Two equal rooms joined by two doors

The hard box 0 < x < 6, 0 < y < 5 has a thin hard wall at x = 3, open for 0 < y < 2 and 3 < y < 4. Bound the lowest levels of the continuum −∇².

Bounds, including those on the lowest level's shift, are rounded outwards (lower ones down, upper ones up). Gaps and the shift come from the printed numbers.

Without the wall, the first levels are 61π²/900 = 0.6689 and 34π²/225 = 1.4914. With the doors shut, the first is 34π²/225 = 1.4914. At energy E, the mode sin qy with q = mπ/5 has κ = √(q² − E), and with unit value at the wall and zero at both ends, its slope drops there by D = 2κ coth 3κ.

Weinstein's method lowers the levels by relaxing ψ = 0 on the wall to the single condition ∫gψ dy = 0. Take g = 12 on (2, 2.25), 5 on (2.25, 2.75), 9 on (2.75, 3), 7 on (4, 4.25) and 1 on (4.25, 5), so that G = ∫g sin qy dy = [12 cos(2q) − 7 cos(9q/4) + 4 cos(11q/4) − 9 cos(3q) + 7 cos(4q) − 6 cos(17q/4) − cos(5q)]/q. At E = 1.22:

m | κ | D | G | G²/D ≤
1 | 0.908414i | −4.109 | 8.6763 | −18.32
2 | 0.5993 | 1.266 | −1.542 | 1.88
3 | 1.527435 | 3.056 | −4.188 | 5.74
4 | 2.2576 | 4.515 | −2.510 | 1.40
5 | 2.941 | 5.882 | 5.405 | 4.97
6 | 3.6045 | 7.209 | 0.460 | 0.03
7 | 4.2573 | 8.515 | −2.263 | 0.61
8 | 4.9037 | 9.807 | 0.530 | 0.03
9 | 5.546 | 11.09 | −2.080 | 0.40
10 | 6.185 | 12.37 | 1.432 | 0.17

The later terms add at most 2.60, for a total of at most −0.49. A negative total means that the constraint removes the one level below E, so λ₁ ≥ 1.22. From above, let ψ solve −∇²ψ = Eψ in each room. Across the doors it is piecewise linear, with 0 at the ends and 3 at 1, 3 at 1.5 and 2 at 3.5. Its transform is F = [3 sin(q) + 6 sin(3q/2) − 6 sin(2q) − 4 sin(3q) + 8 sin(7q/2) − 4 sin(4q)]/q². At E = 1.29:

m | κ | D | F | F²D ≤
1 | 0.9461585i | −6.0505 | 3.1103 | −58.53
2 | 0.5377 | 1.164 | 2.267 | 5.99
3 | 1.50435 | 3.0094 | 2.60425 | 20.42
4 | 2.242 | 4.484 | 1.139 | 5.82
5 | 2.929 | 5.858 | −1.4185 | 11.79
6 | 3.595 | 7.190 | −0.341 | 0.84
7 | 4.249 | 8.498 | −0.031 | 0.01
8 | 4.8965 | 9.793 | −0.292 | 0.84
9 | 5.540 | 11.08 | 0.670 | 4.98
11 | 6.818 | 13.64 | −0.449 | 2.75

The modes that the table skips have F = 0. The later terms add at most 1.85, for a total of at most −3.24. This has the sign of ∫|∇ψ|² − Eψ², so λ₁ ≤ 1.29. With several functions of each kind the sums become matrices, whose negative eigenvalues count the levels. The first row below starts afresh, with a constant g on each piece of wall and a single hat function in each door, and later rows subdivide these, most finely near the wall's tips. Levels that the first row already fixes to within 0.05% are left out.

functions g, ψ | λ₁ | λ₃ | λ₅ | λ₁'s gap/shift | time
2, 2 | 1.20 to 1.32 | 2.03 to 2.29 | 3.51 to 3.74 | 48% | 70 ms
7, 6 | 1.226 to 1.260 | 2.184 to 2.235 | 3.580 to 3.653 | 14% | 90 ms
14, 13 | 1.2370 to 1.2456 | 2.201 to 2.214 | 3.602 to 3.620 | 3.4% | 0.1 s
31, 30 | 1.24068 to 1.24138 | 2.206 to 2.208 | 3.609 to 3.611 | 0.28% | 0.3 s

The shift of λ₁ from the shut room is 0.2500 to 0.2508, and the table divides by the first. This shift is also the splitting from the lowest odd state, since that ignores the doors.